The first heavy-hole miniband of a GaAs/AlGaAs superlattice with four layers in 10 nm

At zero in-plane momentum, a heavy hole's envelope u(z) has H = −(d/dz) p (d/dz) + V, with p = (38.1/m) meV nm² for a relative mass m. These model layers repeat without end:

layer | material | d (nm) | V (meV) | m
1 | Al0.3Ga0.7As | 1.5 | 150 | 0.38
2 | GaAs | 4 | 0 | 0.35
3 | Al0.2Ga0.8As | 1.5 | 100 | 0.37
4 | GaAs | 3 | 0 | 0.35

Enclose miniband 1 for all Bloch vectors, in meV.

All bounds are rounded outwards (lower ones down, upper ones up). Widths, gaps and percentages come from the printed bounds.

A free (Neumann) cut lets u jump, so it can only lower the levels. A hard (Dirichlet) one forces u = 0, and can only raise them. Neither leaves any dependence on the Bloch vector. Cutting all four interfaces leaves boxes with levels V + p(jπ/d)², from j = 0 if free and j = 1 if hard. Here p ≈ 100.26, 108.86, 102.97, 108.86 and pπ²/d² ≈ 439.8, 67.15, 451.7, 119.4. Rounded outwards, the free levels start 0, 0 and the hard ones 68, 120.

Cutting through the middles of layers 1 and 3 leaves two wells.

between layers | lowest free levels ≥ | lowest hard levels ≤
1 and 3 | 22.3, 89.0 | 38.0, 151.3
3 and 1 | 30.4 | 57.6

Sorted, these put miniband 1 in [22.3, 38.0] and miniband 2 above 30.4, which doesn't separate them.

Each level is certified by a count. A layer's solution with end values u and w gives ⟨H − E⟩ = a(u² + w²) − 2buw, where q = √(|E − V|/p), a = pq cot qd and b = pq/sin qd (hyperbolic if E < V). Adding these forms gives an exact Schur complement, a cyclic matrix in which neighbouring interfaces couple by −b (the last by +b if u is antiperiodic). So the levels below E number Σ ⌊qd/π⌋, over layers with E > V, plus that matrix's negative pivots (Wittrick–Williams).

By Floquet theory the bottom of miniband 1 is the first periodic level. At E = 24.8, with p and q unrounded in the later columns:

layer | E − V | q | qd | a | b
1 | −125.2 | 1.1175 | 1.676 | 120.17 | 43.44
2 | 24.8 | 0.4773 | 1.909 | −18.29 | 55.08
3 | −75.2 | 0.8546 | 1.282 | 102.68 | 52.92
4 | 24.8 | 0.4773 | 1.432 | 7.26 | 52.46

From the interface before layer 1, the diagonal is 127.43, 101.88, 84.39, 109.94 and the corner entry −52.46. These rounded entries have pivots 127, 87.1, 49.5, 1.4, of the same signs as the exact ones, so the count is 0 + 0 = 0 and the bottom is above 24.8.

The top of miniband 1 is the first antiperiodic level. At E = 28.7:

layer | E − V | q | qd | a | b
1 | −121.3 | 1.0999 | 1.650 | 118.73 | 43.99
2 | 28.7 | 0.5135 | 2.054 | −29.32 | 63.12
3 | −71.3 | 0.8321 | 1.248 | 101.07 | 53.60
4 | 28.7 | 0.5135 | 1.540 | 1.70 | 55.92

From the interface before layer 1, the diagonal is 120.43, 89.41, 71.75, 102.77 and the corner entry 55.92. These rounded entries have pivots 120, 73.3, 17.4, −3.3, of the same signs as the exact ones, so the count is 0 + 1 = 1 and the top is below 28.7.

Bisecting on the same count gives the levels for each choice of cut:

cut at | bottom ≥ | top ≤ | excess over the last row's width | time
every interface | 0 | 68 | 1713% | –
every barrier | 22.3 | 38.0 | 319% | 0.1 s
middle of layer 1 only | 24.45 | 29.65 | 39% | 55 ms on average
middle of layer 2 only | 23.8 | 39.7 | 324% | –
middle of layer 3 only | 23.83 | 33.05 | 146% | –
middle of layer 4 only | 24.41 | 29.00 | 22% | –
no cut | 24.87 | 28.62 | – | 41 ms

The free cut in layer 3 loses about 1.0 at the bottom. Adding γu² just after it and subtracting γu² just before it changes nothing in the uncut crystal, but makes the bound 24.59 at γ = −11, 24.87 at γ = −21 and 22.01 at γ = −42 meV nm. These γ are chosen from the uncut crystal's edge state, as about half, once and twice its p(du/dz)/u ≈ −21.0 there.

With no cut, the bottom is also at most 24.88 and the top at least 28.61, so the width lies in [3.73, 3.75]. Miniband 2 starts in [40.46, 40.47], so the gap above lies in [11.84, 11.86].